Bounds on the spin states of a triangle of two-orbital ions with three electrons

The cluster has six orbitals and three electrons, with model parameters in eV:
- ions A, B and C: orbitals a and b at ε = 0, with a raised by 0.3; U = 2, J = 0.3
Each atom has Σ εᵢnᵢ + U Σ nᵢ↑nᵢ↓, plus Kanamori's (U − 5J/2)nᵢnⱼ − 2J Sᵢ·Sⱼ + J(c†ᵢ↑c†ᵢ↓cⱼ↓cⱼ↑ + h.c.) for each pair of its orbitals. The hopping −t Σσ (c†ᵢσ cⱼσ + h.c.) has t = 0.4 for A(a)–B(a), B(a)–C(a) and A(a)–C(a).

E(S) is this finite model's lowest energy with total spin S. Which spin is lowest, and how much of the Hilbert space does a proof need?

Bounds are rounded outwards (lower ones down, upper ones up, after a tiny safety margin that can shift even round values). Differences and percentages come from the printed numbers.

Write n(s) for an atom with n electrons and spin s. The atomic multiplets used below are
- A, B and C: 0(0) at 0; 1(1/2) at 0 and 0.3; 2(1) at 1.4; 2(0) at 1.876, 2 and 2.724; 3(1/2) at 5.1

Sort the states of spin S into classes by the multiplet on each atom, merging classes that differ by a symmetry of the bond pattern. If a state's parts have lengths xₖ, then ⟨H⟩ ≥ Σ fₖxₖ² − 2Σ τₖₗxₖxₗ, where fₖ is class k's atomic energy and τₖₗ, for l < k, is the norm of the hopping between two classes. So this comparison matrix's lowest eigenvalue bounds E(S) from below. H also conserves the parity of the electron count in each of {A(a), B(a), C(a)}, A(b), B(b) and C(b), so each parity sector can have its own matrix, and E(S) is at least the least of their bounds. Numerically a lowest state lies in (even, odd, even, even) for S = 1/2 and (odd, even, odd, odd) for S = 3/2. There the matrix has six classes for S = 1/2 and two classes for S = 3/2. Hopping within a class lowers f by the amount shown.

class | A B C | f | τ to earlier rows, S = 1/2 | τ to earlier rows, S = 3/2 | x² at the bound, S = 1/2 | true weight
1 | 1(1/2) 1(1/2) 1(1/2) | 0.3 | no such state | – | – | –
2 | 1(1/2) 1(1/2) 1(1/2) | 0.6 | – | no such state | 0.638 | 0.643
3 | 2(1) 1(1/2) 0(0) | 1.4 | no such state | 0.566 to 1, 0.400 within | – | –
4 | 2(1) 1(1/2) 0(0) | 1.7 | 0.490 to 2, 0.400 within | no such state | 0.176 | 0.198
5 | 2(0) 1(1/2) 0(0) | 1.876 | 0.306 to 2, 0.187 to 4 | no such state | 0.030 | 0.032
6 | 2(0) 1(1/2) 0(0) | 2.3 | 0.490 to 2, 0.108 to 5, 0.400 within | no such state | 0.063 | 0.032
7 | 2(0) 1(1/2) 0(0) | 2.724 | 0.739 to 2, 0.453 to 4, 0.261 to 6 | no such state | 0.087 | 0.090
8 | 3(1/2) 0(0) 0(0) | 5.1 | 0.693 to 4, 0.400 to 6 | no such state | 0.006 | 0.005

With their entries unrounded, the matrices' lowest eigenvalues are at least −0.151 and −0.016. Next, keep all states below a cut in f. Alone they give an upper bound. Keeping their coupling to the rest, whose own block is replaced by floors from its comparison matrix, gives a lower bound. For S = 1/2 the cuts keep 16 and 58 of 70 states. The last row is a verified diagonalization, and the others took 0.1 s in all.

method | E(1/2) | E(3/2)
classes by charge alone | ≥ −0.608 | ≥ −0.255
classes by multiplet | ≥ −0.151 | ≥ −0.016
classes by multiplet and parity | ≥ −0.151 | ≥ −0.016
cut at 1 eV | [−0.151, 0.001] | [−0.016, 0.001]
cut at 3 eV | [−0.079, −0.052] | [−0.016, −0.015]
all states | [−0.0789, −0.0788] | [−0.0153, −0.0152]

For S = 1/2 the multiplet bound in the sector shown misses the last row's upper end by 0.0722 eV, or 92% of |E(1/2)|, which measures the gain from hopping. Making the true state's couplings between classes all negative changes nothing, so the slack comes from its parts not attaining the norms and floors. The ground state is a doublet, and the quartet is 63.5 to 63.7 meV higher. Given its upper bound, the rows down to classes by multiplet already exclude the other spin shown.

With every hopping scaled, the bound by multiplet and parity and a numerical eigenvector give these brackets.

factor | E(1/2) | E(3/2) | width/|E(1/2)|
0.25 | [−0.00001, 0.00001] | [−0.00001, 0.00001] | –
0.5 | [−0.00001, 0.00001] | [−0.00001, 0.00001] | –
1.5 | [−0.851, −0.734] | [−0.33460, −0.33459] | 16%
2 | [−1.609, −1.450] | [−0.69128, −0.69127] | 11%